Casimir inequalities for a spin-½ Heisenberg strip with three sites, two triangles and two squares per cell

Each cell n ∈ ℤ has spins aₙ, bₙ and cₙ of length ½ (ħ = 1), and

H = Σₙ [2 (aₙ·bₙ + bₙ·cₙ + aₙ·aₙ₊₁ + cₙ·cₙ₊₁ + aₙ·bₙ₊₁ + bₙ·cₙ₊₁) + cₙ·aₙ₊₂].

Bound the ground-state energy per cell, e, in exact rationals by adding angular momenta.

Bounds and percentage ranges are rounded outwards (lower ends down, upper ends up), but a fraction's decimal after ≈ is rounded to the nearest. The gap and percentages come from the printed bounds.

Averaged over n, let x = ⟨aₙ·bₙ + bₙ·cₙ⟩/2, y = ⟨aₙ·aₙ₊₁ + cₙ·cₙ₊₁⟩/2, z = ⟨aₙ·bₙ₊₁ + bₙ·cₙ₊₁⟩/2 and u = ⟨cₙ·aₙ₊₂⟩, so that e = 4x + 4y + 4z + u. A block here is two groups of spins, with one coupling inside each and one between them. The pairs in a group of total length A add up to [A(A + 1) − Σs(s + 1)]/2, and groups of lengths A ≥ B have a scalar product in [−B(A + 1), AB]. A block's lowest level, averaged over its images under the lattice's symmetries, is a linear inequality on the means, and a linear program combines these.

Single bonds give x ≥ −3/4, y ≥ −3/4, z ≥ −3/4 and u ≥ −3/4, so e ≥ −3 − 3 − 3 − 3/4 = −39/4 = −9.75.

Blocks of three spins:
- (a₁ + a₂ + b₂)² ≥ 3/4 (spin ½ or more) puts its three pairs' sum at or above (3/4 − 3×3/4)/2, so x + y + z ≥ −3/4 (the last optimum had −9/4).
Then e = 4(x + y + z) + u ≥ −3 − 3/4 = −15/4 = −3.75. An optimal point is x = −1/4, y = −1/4, z = −1/4, u = −3/4. Such blocks of four, five or six gain nothing in x, y, z and u alone.

Bring in the uncoupled p = ⟨cₙ·aₙ₊₁⟩ and q = ⟨bₙ·aₙ₊₂ + cₙ·bₙ₊₂⟩/2, which must cancel in the end:
- With b₁ + c₂ + a₃ of length ½ or 3/2, 3 c₁·(b₁ + c₂ + a₃) + b₁·c₂ + b₁·a₃ + c₂·a₃ is at least −9/4 − 3/4 = −3 or −15/4 + 3/4 = −3, so 3x + 3y + z + 3u + p + q ≥ −3.
- c₂·(b₁ + a₄) ≥ −½×(1 + 1), so z + u ≥ −1.
- With b₁ + c₂ of length 0 or 1, −2 a₃·(b₁ + c₂) + b₁·c₂ is at least 0 − 3/4 = −3/4 or −1 + 1/4 = −3/4, so z − 2p − 2q ≥ −3/4.
Then e = (10/3)(x + y + z) + (2/9)(3x + 3y + z + 3u + p + q) + (1/3)(z + u) + (1/9)(z − 2p − 2q) ≥ −5/2 − 2/3 − 1/3 − 1/12 = −43/12 ≈ −3.5833. An optimal point is x = −1/4, y = −1/12, z = −5/12, u = −7/12, p = −1/12, q = 1/4.

All two-group blocks of up to six among nine consecutive spins (ordered a₁, b₁, c₁, a₂, …), with 16 unknowns, give e ≥ −3.3837 from 15 inequalities, a separate certificate that is not printed. The uncoupled p and q were picked with hindsight, by trying subsets of the means in this program's certificate.

From above, take products of blocks in which two groups at full length are coupled to their least total spin. The projection theorem gives the moments, and a bond between blocks has their product. Periods of 1, 2 and 3 cells were searched.
- Single spins, repeated every two cells: point a₁, b₁, b₂, c₂ up and c₁, a₂ down. Then x = (2×1/4 − 2×1/4)/4 = 0, y = −1/4, z = (2×1/4 − 2×1/4)/4 = 0 and u = −1/4, so e ≤ −5/4 = −1.25.
- Pairs, repeated every two cells: couple a₁ with a₂ to a singlet, so that ⟨a₁·a₂⟩ = −3/4; likewise b₁ with c₁; likewise b₂ with c₂. Then x = (2×0 − 2×3/4)/4 = −3/8, y = (−3/4 + 3×0)/4 = −3/16, z = 0 and u = 0, so e ≤ −9/4 = −2.25.
- Up to four spins, repeated every two cells: couple a₁ + c₂ (spin 1) with b₁ to total spin ½, pointing up, so that, for example, ⟨a₁·b₁⟩ = −1/2, ⟨aᶻ₁⟩ = 1/3 and ⟨bᶻ₁⟩ = −1/6; likewise a₂ + c₃ with b₂, pointing down. Then x = (−2×1/2 + 2×1/18)/4 = −2/9, y = −1/9, z = (2×1/18 − 2×1/2)/4 = −2/9 and u = −1/9, so e ≤ −7/3 ≈ −2.3333.

Numerically, locally translation-invariant density matrices on 11 spins certify e ≥ −2.966 (1 s for the best cluster tried), and a matrix-product state of bond dimension 32 certifies e ≤ −2.764 (2 s). The gap between the rational bounds −3.3837 (from all two-group blocks) and −7/3 is 1.0504, about 38% of |e| ≈ 2.764. By the numerical bounds, the rational lower bound's own error is 39 to 59% of that gap.

The matrix-product state has x = −0.3090, y = −0.1327, z = −0.1832, u = −0.2652, p = −0.0204 and q = 0.1002 (uncertified). Its excess over −43/12 is the sum of each inequality's slack times its multiplier:

inequality | slack | multiplier | product
x + y + z ≥ −3/4 | 0.1251 | 10/3 | 0.4170
3x + 3y + z + 3u + p + q ≥ −3 | 0.7759 | 2/9 | 0.1724
z + u ≥ −1 | 0.5516 | 1/3 | 0.1839
z − 2p − 2q ≥ −3/4 | 0.4072 | 1/9 | 0.0452

These products, from the rounded means, add up to 0.8185.